Bounds on ground-state correlations in the t–J model on a chain with four-rings and three sites per cell at n = 2/3

Spin-½ electrons move on an infinite one-dimensional lattice with sites A, B and C in each cell, and the operators c are projected so that no site is doubly occupied. Each cell's bonds, with the far end's cell offset in brackets, are of three types:
  α: A–B
  β: A–C, B–C(1)
  γ: A–A(1), B–B(1)
Coordination numbers are 4 for A and B, and 2 for C.

  H = Σ_bonds [−t T_ij + J(S_i·S_j − (1/4) n_i n_j)],

with T_ij = Σ_σ (c†_iσ c_jσ + h.c.), n_i = n_i↑ + n_i↓ and S_i the spin at i. Here t = 1 and J = 1. There are n = 2/3 electrons per site, or 2 per cell, and e is the ground-state energy per site. What can be proved about ⟨S(A0)·S(C0)⟩ and ⟨n(A0) n(B0)⟩ and about other local means, in any ground state averaged over the translations and point symmetries of H? Sites are named by position, so B1 is site B of cell 1.

Bounds and proved ranges are rounded outwards (lower ends down, upper ends up), and a tiny safety margin can shift even round values. Percentages and ratios come from the printed numbers.

Averaging also over spin rotations changes none of the means bounded here. The state's expectation values (moments) have the given density, and obey four more kinds of constraint. Minimizing and maximizing a mean over all symmetric moments that do so is a semidefinite program, whose dual certifies the range.

Positivity: ⟨O†O⟩ ≥ 0 for every O on one bond, and for all linear combinations of the following. Operators are taken from windows: those of radius 0 to 5, counted in bonds, around the site A0 hold 1, 5, 11, 17, 23 and 29 sites. The largest supplies c_i. That of radius 1 supplies S_i; n_i; c†_i c_j; c_i c_j; ñ_i c_j; S_i c_j; S_i S_j. Here a pair i, j is a bond; ñ_i = n_i − 2/3. Adjoints and all spin components are included. Positivity is also imposed for all O on the sites A0 B0 A1 B1 C1. These involve 641 moments and give e ≥ −1.156.

Energy: a ground state lies below every trial state. Uncorrelated sites, filled at random, have energy −5/27. A Fermi sea with one fixed spin direction on each site (hardly any net spin) gives e ≤ −0.793. Matrix-product states of bond dimension 16, 40 and 100 give e ≤ −1.008, −1.025 and −1.029. So the moments' energy is held below −1.029.

Stationarity: ⟨[H, O]⟩ = 0 for every number-conserving O. A search among O of low degree gave 13 independent equations with no new moments, raising the bound to −1.155. Examples follow. We write S_ij = ½ c†_i σ c_j + h.c. (σ being the Pauli matrices).
O = Σ_σ c†_iσ c_jσ − h.c., with i = C1, j = A1, gives after merging equivalent terms
  −2⟨n(A1)⟩ + 2⟨n(C1)⟩ + 2⟨T(B1,C1)⟩ + ⟨T(C1,A2)⟩ − ⟨T(B0,A1)⟩ − 0.5⟨n(A1) T(B1,C1)⟩ + 0.25⟨n(B1) T(A1,C1)⟩ + 2⟨S(A1)·S(B1,C1)⟩ − ⟨S(B1)·S(A1,C1)⟩ − 0.5⟨n(A1) T(C1,A2)⟩ + 0.25⟨n(A2) T(A1,C1)⟩ + 2⟨S(A1)·S(C1,A2)⟩ − ⟨S(A2)·S(A1,C1)⟩ + 0.25⟨n(A0) T(A1,C1)⟩ − 0.5⟨n(A1) T(A0,C1)⟩ − ⟨S(A0)·S(A1,C1)⟩ + 2⟨S(A1)·S(A0,C1)⟩ − 0.25⟨n(B0) T(A1,C1)⟩ + 0.5⟨n(C1) T(B0,A1)⟩ + ⟨S(B0)·S(A1,C1)⟩ − 2⟨S(C1)·S(B0,A1)⟩ = 0.
Without stationarity, the moments found at the lowest and highest ⟨S(A0)·S(C0)⟩ make it 0.50 and 0.13.
O = Σ_σ c†_iσ c_jσ − h.c., with i = A2, j = A1, gives after merging equivalent terms
  −⟨T(A1,B2)⟩ − ⟨T(A1,C2)⟩ + ⟨T(B1,A2)⟩ + ⟨T(C1,A2)⟩ − 0.5⟨n(A1) T(B1,A2)⟩ + 0.25⟨n(B1) T(A1,A2)⟩ + 2⟨S(A1)·S(B1,A2)⟩ − ⟨S(B1)·S(A1,A2)⟩ − 0.5⟨n(A1) T(C1,A2)⟩ + 0.25⟨n(C1) T(A1,A2)⟩ + 2⟨S(A1)·S(C1,A2)⟩ − ⟨S(C1)·S(A1,A2)⟩ + 0.5⟨n(A2) T(A1,B2)⟩ − 0.25⟨n(B2) T(A1,A2)⟩ − 2⟨S(A2)·S(A1,B2)⟩ + ⟨S(B2)·S(A1,A2)⟩ + 0.5⟨n(A2) T(A1,C2)⟩ − 0.25⟨n(C2) T(A1,A2)⟩ − 2⟨S(A2)·S(A1,C2)⟩ + ⟨S(C2)·S(A1,A2)⟩ + 0.25⟨n(A0) T(A1,A2)⟩ − 0.25⟨n(A2) T(A0,A1)⟩ − ⟨S(A0)·S(A1,A2)⟩ + ⟨S(A2)·S(A0,A1)⟩ = 0.
Without stationarity, the moments found at the lowest and highest ⟨S(A0)·S(C0)⟩ make it 0.02 and −0.11.

Stability: the state is a ground state of H − μN for some chemical potential μ, so ⟨O†[H − μN, O]⟩ ≥ 0. This is imposed for linear combinations of one-site operators from the window of radius 1. Since μ is unknown, they have to conserve N. For Hermitian O it is the sum rule ⟨[O, [H, O]]⟩ ≥ 0:
  O = n(A0) gives ⟨T(A0,B0)⟩ + ⟨T(A0,C0)⟩ + 2⟨T(A0,A1)⟩ ≥ 0;
  O = Sᶻ(A0) gives 0.25⟨T(A0,B0)⟩ − (2/3)⟨S(A0)·S(B0)⟩ + 0.25⟨T(A0,C0)⟩ − (2/3)⟨S(A0)·S(C0)⟩ + 0.5⟨T(A0,A1)⟩ − (4/3)⟨S(A0)·S(A1)⟩ ≥ 0.

The table has the proved ranges as constraints are added, and then as some are weakened again.
constraints | ⟨S(A0)·S(C0)⟩ | ⟨n(A0) n(B0)⟩ | seconds
single bonds and energy | −0.501 to 0.162 | 0.000 to 1.000 | <0.1
positivity and energy | −0.330 to 0.068 | 0.167 to 0.799 | 2
+ stationarity | −0.326 to 0.061 | 0.176 to 0.749 | 2
+ stability | −0.326 to 0.061 | 0.176 to 0.749 | 2
all four, with the mean-field ceiling −0.793 | −0.359 to 0.126 | 0.055 to 0.886 | 2
no energy ceiling | −0.374 to 0.127 | 0.031 to 0.899 | 2
no energy ceiling and no stability | −0.374 to 0.167 | 0.029 to 0.899 | 2
For ⟨S(A0)·S(C0)⟩, stationarity narrows the range by 2.8%. With no ceiling it is 1.3 times as wide, and there stability cuts 7.4% of the range. For ⟨n(A0) n(B0)⟩, stationarity narrows the range by 9.3%. With no ceiling it is 1.5 times as wide.

With all constraints, the proved ranges are these, beside uncertified values.
mean | bonds apart | proved range | best trial state | mean field
⟨n(A0)⟩ | 0 | 0.542 to 0.854 | 0.644 | 0.853
⟨n(C0)⟩ | 0 | 0.292 to 0.916 | 0.712 | 0.294
⟨T(A0,B0)⟩ | 1 | −0.195 to 0.717 | 0.362 | 0.000
⟨T(A0,A1)⟩ | 1 | 0.033 to 0.670 | 0.377 | 0.000
⟨T(A0,C0)⟩ | 1 | 0.088 to 0.693 | 0.402 | 0.644
⟨T(A0,A2)⟩ | 2 | −0.486 to 0.501 | −0.002 | 0.000
⟨T(B0,A1)⟩ | 2 | −0.415 to 0.658 | 0.219 | −0.294
⟨S(A0)·S(C0)⟩ | 1 | −0.326 to 0.061 | −0.217 | 0.037
⟨S(A0)·S(A1)⟩ | 1 | −0.379 to 0.067 | −0.070 | −0.182
⟨S(A0)·S(B0)⟩ | 1 | −0.459 to 0.142 | −0.089 | −0.182
⟨S(A0)·S(B1)⟩ | 2 | −0.427 to 0.206 | 0.014 | 0.182
⟨n(A0) n(B0)⟩ | 1 | 0.176 to 0.749 | 0.395 | 0.728
⟨n(A0) n(A1)⟩ | 1 | 0.165 to 0.740 | 0.379 | 0.728
⟨n(A0) n(C0)⟩ | 1 | 0.155 to 0.564 | 0.431 | 0.147
⟨n(C0) n(A1)⟩ | 2 | 0.138 to 0.646 | 0.433 | 0.251
⟨n(A0) n(A2)⟩ | 2 | 0.114 to 0.829 | 0.407 | 0.728

The sign of the spin correlation is left open for ⟨S(A0)·S(C0)⟩, ⟨S(A0)·S(A1)⟩, ⟨S(A0)·S(B0)⟩ and ⟨S(A0)·S(B1)⟩. The ranges exclude the mean-field value of ⟨T(A0,A1)⟩ and ⟨n(A0) n(C0)⟩. The energy itself is known to 15% of the 0.844 gained over the uncorrelated sites: −1.155 ≤ e ≤ −1.029.